A donor in a parabolic well

The confinement has ω_z = 0.1. In effective atomic units and without spin, H = ½p² + 0.005z² − 1/r. Enclose E, the lowest level with L_z = m = 0 and odd parity under z → −z, in the 3D continuum.

Bounds, including intermediate ones, are rounded outwards (lower ones down, upper ones up). Gaps and percentages come from the printed numbers.

Expanded, H = H₀ − 1/r with H₀ = ½p² + 0.005z². Its spectrum in the sector starts at E₀ = 1.5·0.1 = 0.15.

Dropping the harmonic terms leaves the Coulomb level n = 2, so E ≥ −1/8. Giving 0.41p² to the attraction puts its level n = 2 at −0.125/0.82. Then H₀ − 0.41p² starts at 0.15·√0.18 ≥ 0.0636. Together, E ≥ −0.0889. From above, the trial function r e^(−λr) with nℓ = 2p has ⟨H⟩ = 0.5λ² − 0.5λ + 0.0225/λ², and λ = 0.66 gives E ≤ −0.0605.

To prove E ≥ ε, show that H − ε has no negative eigenvalue. For a share t of the kinetic energy, write H − ε = [t(p² + λ²)/2 − 1/r] + W. The bracket is diagonal in the Sturmians, which are Coulomb functions with the common exponent λ and ⟨1/r⟩ = 1. Its entries are tλn − 1, with n = radial nodes + ℓ + 1, so only the first few are negative. If W ≥ 0, then W ≥ WP(PWP)⁻¹PW for any projector P (Aronszajn), and with P on a few Sturmians that leaves a finite matrix. For one function φ, with w = ⟨s, Wφ⟩ on each Sturmian s, the determinant changes sign, so that one negative eigenvalue is lifted, if ⟨φ, Wφ⟩ + Σw²/(tλn − 1) < 0. Sturmians left out of a table have w = 0.

Take t = 0.65, λ = 0.7 and ε = −0.0706. Then H₀ − 0.325p² starts at 0.15·√0.35 ≥ 0.088741. That is at least ε + tλ²/2 = 0.08865, so W ≥ 0. For the single Sturmian φ with nℓ = 2p,
  Wφ = [0.49/r − 0.1744 + 0.005z²]φ.
The table has each operator's element between s and φ at λ = 1. By scaling, w is their sum with the weights −0.1744/0.7 ≈ −0.24914 and 0.005/0.7³ ≈ 0.014577, plus 0.49 for s = φ.
s (nℓ) | overlap | z² | w | tλn − 1 | w²/(tλn − 1)
2p | 2 | 9 | 0.1229 | −0.09 | −0.1678
3p | −1 | −27/2 | 0.05235 | 0.365 | 0.007508
4p | 0 | 27√10/10 | 0.1245 | 0.82 | 0.01890
4f | 0 | 12√10/5 | 0.1106 | 0.82 | 0.01492
5p | 0 | −9√5/10 | −0.02934 | 1.275 | 6.8e-4
5f | 0 | −6√5/5 | −0.03911 | 1.275 | 0.0012
The last column and ⟨φ, Wφ⟩ = 0.1229 add up to −0.0017 < 0. That lifts the bracket's only negative entry, so E ≥ −0.0706.

A mixture φ = Σ c·s does better, at t = 0.77, λ = 0.6 and ε = −0.069. Then H₀ − 0.385p² starts at 0.15·√0.23 ≥ 0.071937. That covers ε + tλ²/2 = 0.0696. With ⟨X⟩ for ⟨s, Xφ⟩ at λ = 0.6,
  w = ⟨s, Wφ⟩ = 0.138·n·c − 0.111⟨1⟩ + 0.005⟨z²⟩.
s (nℓ) | c | ⟨1⟩ | ⟨z²⟩ | w | tλn − 1 | w²/(tλn − 1)
2p | 20 | 61.667 | 645.83 | 1.9041 | −0.076 | −47.705
3p | 3 | −18.3333 | −750.000 | −0.47300 | 0.386 | 0.57961
4p | 0 | −7.9057 | 197.64 | 1.8657 | 0.848 | 4.1048
4f | 0 | 0 | 439.21 | 2.1961 | 0.848 | 5.6873
5p | 0 | 0 | 149.07 | 0.74535 | 1.31 | 0.42408
5f | 0 | 0 | 12.4226 | 0.062113 | 1.31 | 0.00295
6p | 0 | 0 | −73.951 | −0.36976 | 1.772 | 0.0772
6f | 0 | 0 | −79.057 | −0.39529 | 1.772 | 0.0882
Here Σ cw = 36.66 and the last column sums to −36.74. Their total is negative, so E ≥ −0.069.

Now P takes all Sturmians with n ≤ N. The upper bound is Rayleigh–Ritz's in the same shells, with its own λ, and both are checked in interval arithmetic.
N | functions | λ | t | lower | upper | gap/binding | seconds, given λ
2 | 1 | 0.7 | 0.65 | −0.0706 | −0.0604 | 0.047 | 0.008
3 | 2 | 0.9 | 0.446 | −0.0695 | −0.0635 | 0.028 | 0.01
4 | 4 | 0.75 | 0.58 | −0.06768 | −0.06694 | 0.0034 | 0.008
6 | 9 | 0.75 | 0.58 | −0.067386 | −0.067323 | 2.9e-4 | 0.008
8 | 16 | 1 | 0.37 | −0.0673529 | −0.0673442 | 4.0e-5 | 0.009
11 | 30 | 0.8 | 0.53 | −0.06734765 | −0.06734751 | 6.4e-7 | 0.01
λ and t are only roughly tuned in each row, so a row can do worse than an earlier bound. The binding energy obeys 0.21734751 ≤ E₀ − E ≤ 0.21734765, and relative gaps use its lower end. The earlier lower bounds fall short of the best upper one by 27% (free atom), 9.9% (shared kinetic energy), 1.5% (one-function projection) and 0.76% (mixture). For a host like GaN (mass 0.22, permittivity 9.5) the energy unit is 66.3 meV, so this level lies about 14.4 meV below E₀.

Perturbation theory from −1/8 adds 0.09 at first order, and −0.09504 (ℓ = 1) and −0.02496 (ℓ = 3) at second order. Its total, −0.1550, is below the best lower bound by 40% of the binding energy.

Keeping only the lowest angular momenta, at N = 8 and the same λ, with t searched afresh:
max ℓ | its weight in ψ at N = 11 (uncertified) | lower | upper
1 | 0.9850 | −0.0691 | −0.0641
3 | 0.0145 | −0.067422 | −0.06720
5 | 4.2e-4 | −0.0673562 | −0.067337

The best Ritz function's moments (uncertified), with the first trial's in brackets, are ⟨1/r⟩ ≈ 0.313 (0.330), ⟨x² + y²⟩ ≈ 8.42 (6.89) and ⟨z²⟩ ≈ 8.93 (10.3).

Other levels, bounded the same way:
sector | level | lower | upper | level − E ≥ | ≤
m = 0, even in z | 1 | −0.49516 | −0.49515 | −0.42782 | −0.42780
m = 1, even in z | 1 | −0.10429 | −0.10428 | −0.03695 | −0.03693
m = 1, odd in z | 1 | 0.04057 | 0.04058 | 0.10791 | 0.10793

Varying a factor on the confining frequencies:
factor | E₀ | binding at least | at most
0.3 | 0.045 | 0.16261 | 0.16262
0.7 | 0.105 | 0.19737 | 0.19738
1 | 0.15 | 0.21734 | 0.21735
1.4 | 0.21 | 0.23931 | 0.23933